Cutting a C₂₀H₁₄ dication with two hexagons and two heptagons into fragments: lower bounds in the Hubbard model

The neutral parent is C₂₀H₁₄, with the SMILES C1=CC=C2C=CC3=CC=CC4=CC=CC=C4C3=C2C=C1. Its 20 carbons, numbered in that order, have one π orbital each, and the 23 bonds are 1–2–…–20, 1–20, 4–18, 7–17 and 11–16. The Hamiltonian is H = −t Σ hᵢⱼ + U Σ nᵢ↑nᵢ↓, where hᵢⱼ = Σσ (c†ᵢσ cⱼσ + h.c.) hops along a bond. Here t = 1 and U = 12, so energies are in units of t.

We bound E₀, the lowest energy of this finite lattice model with 18 π electrons, using interacting pieces of at most seven atoms.

Bounds are rounded outwards (lower ones down, upper ones up, after a tiny safety margin that can shift even round values). Gaps and percentages come from the printed numbers.

From above, the best determinant found, with Sᶻ = 2, gives −6.213 and a matrix-product state of bond dimension 300 gives E₀ ≤ −8.975, with a hopping energy of −13.1. For a lower bound, put xᵢ = nᵢ − 1 and qᵢ = xᵢ²/2. Since Σxᵢ = −2, the on-site terms equal 12Σqᵢ − 12, and any multiple μ(Σxᵢ + 2) can be subtracted. If H is cut into pieces, E₀ is at least the sum of their lowest eigenvalues, each taken over all electron numbers N and spins S (Anderson's bound).

Start with the bonds. Each term is shared equally among those of the 23 pieces that contain it. Here μ = −5.4, which leaves a constant of −1.2. Like pieces share a row.

piece | how many | N, S | energy ≥
−h₁₂ + 6(q₁ + q₂) + 2.7(x₁ + x₂) | 10 | 1, 1/2 | −0.701
−h₃₄ + 6q₃ + 4q₄ + 2.7x₃ + 1.8x₄ | 8 | 1, 1/2 | −0.752
−h₄,₁₈ + 4(q₄ + q₁₈) + 1.8(x₄ + x₁₈) | 5 | 2, 0 | −0.829

So E₀ ≥ −1.2 − 10×0.701 − 8×0.752 − 5×0.829 = −18.371. The pieces' ground states disagree: ⟨q₄⟩ is 0.073 in {4, 18} but 0.262 in {4, 5} (the trial state has 0.106). Moving a little of a term to the piece where it contributes the higher energy raises the sum.

The next table tunes the shares, then adds a free-electron piece that spans the whole graph (its minimum is −Σ|one-electron levels|), and then lets overlapping pieces trade terms Sᵢ·Sⱼ, xᵢxⱼ and longer hops that cancel in the sum. Each entry has its own tuned μ.

pieces | how many | atoms in each | equal | tuned | free piece | trades | gap/hopping energy | seconds
bonds | 23 | 2 | −17.51 | −17.41 | −17.02 | −17.02 | 61% | 5.8
stars (an atom and its neighbours) | 20 | 3–4 | −12.36 | −11.24 | −11.24 | −11.22 | 17% | 11
connected triples | 32 | 3 | −13.20 | −12.45 | −12.45 | −12.42 | 26% | 17
hexagons and heptagons | 4 | 6–7 | −10.57 | −10.43 | −10.43 | −10.43 | 11% | 110
connected sets of four | 52 | 4 | −12.77 | −10.81 | −10.81 | −10.73 | 13% | 220
bonds with all their neighbours | 23 | 4–6 | −11.91 | −10.47 | −10.47 | −10.34 | 10% | 100

For the bonds with all their neighbours, the three steps remove 49%, 0% and 4% of the equal shares' gap. The bonds with all their neighbours end above the hexagons and heptagons, although the latter have up to seven atoms.

Here is a whole certificate on the hexagons and heptagons, with the shares from the column “tuned” rounded. Here μ = −4.2, which leaves a constant of −3.6. A piece's slack is its mean in the trial state less its bound.

piece | copies | N, S | energy ≥ | slack
−(h₁₂ + h₁,₂₀ + h₂₃ + h₃₄ + h₁₈,₁₉ + h₁₉,₂₀) − 0.4h₄,₁₈ + 12(q₁ + q₂ + q₃ + q₁₉ + q₂₀) + 6.3q₄ + 5.5q₁₈ + 4.2(x₁ + x₂ + x₃ + x₁₉ + x₂₀) + 2.2x₄ + 1.7x₁₈ | 1 | 6, 0 | −1.703 | 0.210
−(h₄₅ + h₅₆ + h₆₇ + h₁₇,₁₈) − 0.6(h₄,₁₈ + h₇,₁₇) + 5.7(q₄ + q₇) + 12(q₅ + q₆) + 6.2q₁₇ + 6.5q₁₈ + 2(x₄ + x₇) + 4.2(x₅ + x₆) + 2.2x₁₇ + 2.5x₁₈ | 1 | 6, 0 | −1.755 | 0.543
−(h₇₈ + h₈₉ + h₉,₁₀ + h₁₀,₁₁ + h₁₆,₁₇) − 0.4h₇,₁₇ − 0.5h₁₁,₁₆ + 6.3q₇ + 12(q₈ + q₉ + q₁₀) + 6.1q₁₁ + 6.6q₁₆ + 5.8q₁₇ + 2.2x₇ + 4.2(x₈ + x₉ + x₁₀) + 1.9x₁₁ + 2.1x₁₆ + 2x₁₇ | 1 | 6, 0 | −1.840 | 0.483
−(h₁₁,₁₂ + h₁₂,₁₃ + h₁₃,₁₄ + h₁₄,₁₅ + h₁₅,₁₆) − 0.5h₁₁,₁₆ + 5.9q₁₁ + 12(q₁₂ + q₁₃ + q₁₄ + q₁₅) + 5.4q₁₆ + 2.3x₁₁ + 4.2(x₁₂ + x₁₃ + x₁₄ + x₁₅) + 2.1x₁₆ | 1 | 5, 1/2 | −1.554 | 0.241

So E₀ ≥ −3.6 − 1.703 − 1.755 − 1.840 − 1.554 = −10.452. The slacks add up to 1.477, which is this certificate's gap, and 37% of that lies in the piece on {4, 5, 6, 7, 17, 18}. The best entry in the table of all the cuts gives −10.34 ≤ E₀ ≤ −8.975.